The low levels of LiHe₂H₃⁹⁺ as an uneven chain

Nuclei 1–6, of charges 1, 1, 2, 3, 1, 2, are fixed on the z axis at 0, 0.75, 1.25, 2, 2.75 and 3.5. An electron in ℝ³, at distances r₁, …, r₆ from them, has H = −½Δ − 1/r₁ − 1/r₂ − 2/r₃ − 3/r₄ − 1/r₅ − 2/r₆ in atomic units. Which levels lie below −4.96125, and in what order?

Bounds are rounded outwards (lower ones down, upper ones up). Gaps come from the printed bounds.

The point group is C∞v, and no two sites are equivalent. Sectors with axial angular momentum 0, 1, 2 are σ, π, δ; π is 2-fold. The second level of σ is called 2σ. One s orbital on each of the 6 sites spans 6×σ, and the 18 p orbitals span 6×σ and 6×π.

The table gives the distances Rᵢⱼ and, from their unrounded values, the potential of the other charges Zⱼ and ⟨H⟩ (rounded up) in each nucleus's own 1s orbital.
site | to 1 | to 2 | to 3 | to 4 | to 5 | to 6 | Σ Zⱼ/Rᵢⱼ | 1s energy
1 | 0 | 0.75 | 1.25 | 2 | 2.75 | 3.5 | 5.37 | −4.96
2 | 0.75 | 0 | 0.5 | 1.25 | 2 | 2.75 | 8.96 | −6.25
3 | 1.25 | 0.5 | 0 | 0.75 | 1.5 | 2.25 | 8.36 | −9.29
4 | 2 | 1.25 | 0.75 | 0 | 0.75 | 1.5 | 6.63 | −10.9
5 | 2.75 | 2 | 1.5 | 0.75 | 0 | 0.75 | 8.86 | −6.56
6 | 3.5 | 2.75 | 2.25 | 1.5 | 0.75 | 0 | 4.87 | −6.68

By Birman–Schwinger, the levels below −(3.15)²/2 are as many as the eigenvalues above 3.15 of Σ ZᵢPᵢₙ/n, where Zᵢ is site i's charge and Pᵢₙ projects on its shell n of Sturmians (hydrogen orbitals with exponent 3.15) in the inner product of −½Δ + 4.96125. Past shell N, replacing 1/n by 0 can only lower that count, and by 1/(N+1) only raise it. The larger count is finite once 10/(N+1) < 3.15, from N = 3 on. Interval arithmetic gives these numbers of levels in each sector, and of states in all:
N | σ | π | others | states | time
2 | ≥2 | ≥0 | ≥0 | ≥2 | 20 ms
3 | 2–7 | 0–2 | 0 | 2–11 | 50 ms
4 | 3–6 | 1 | 0 | 5–8 | 80 ms
6 | 3–4 | 1 | 0 | 5–6 | 0.1 s
8 | 4 | 1 | 0 | 6 | 0.2 s
Once angular momentum 3 has no level, the centrifugal term empties all higher ones. So exactly 6 states, not counting spin, lie below −4.96125.

Moving the exponent from 3.15 until a count changes encloses each level E.
level | N=4 (0.3 s) | N=8 (0.5 s) | N=18 (6.3 s) | functions | last gap/(−E)
1σ | [−12.0, −9.9] | [−11.38, −11.14] | [−11.307, −11.281] | 1026 | 0.2%
2σ | [−9.17, −7.12] | [−8.53, −8.28] | [−8.467, −8.450] | 1026 | 0.2%
3σ | [−7.87, −5.39] | [−7.11, −6.78] | [−7.015, −6.990] | 1026 | 0.4%
4σ | [−6.11, −3.88] | [−5.32, −4.98] | [−5.234, −5.217] | 1026 | 0.3%
1π | [−6.14, −5.10] | [−5.925, −5.872] | [−5.9156, −5.9142] | 918 | 0.02%
Of 4 pairs of levels in different sectors, these columns order 2, 4 and 4. N = 18 proves 1σ < 2σ < 3σ < 1π < 4σ.

The first excitation, to 2σ, costs between 2.81 and 2.86.

With all lengths times 0.5, N = 18 gives 1σ in [−16.9557, −16.9466], 2σ in [−11.5395, −11.5328], 3σ in [−8.377, −8.363], 1π in [−8.08085, −8.08028] and 4σ in [−6.0263, −6.0194]. So these levels have the same order at both sizes.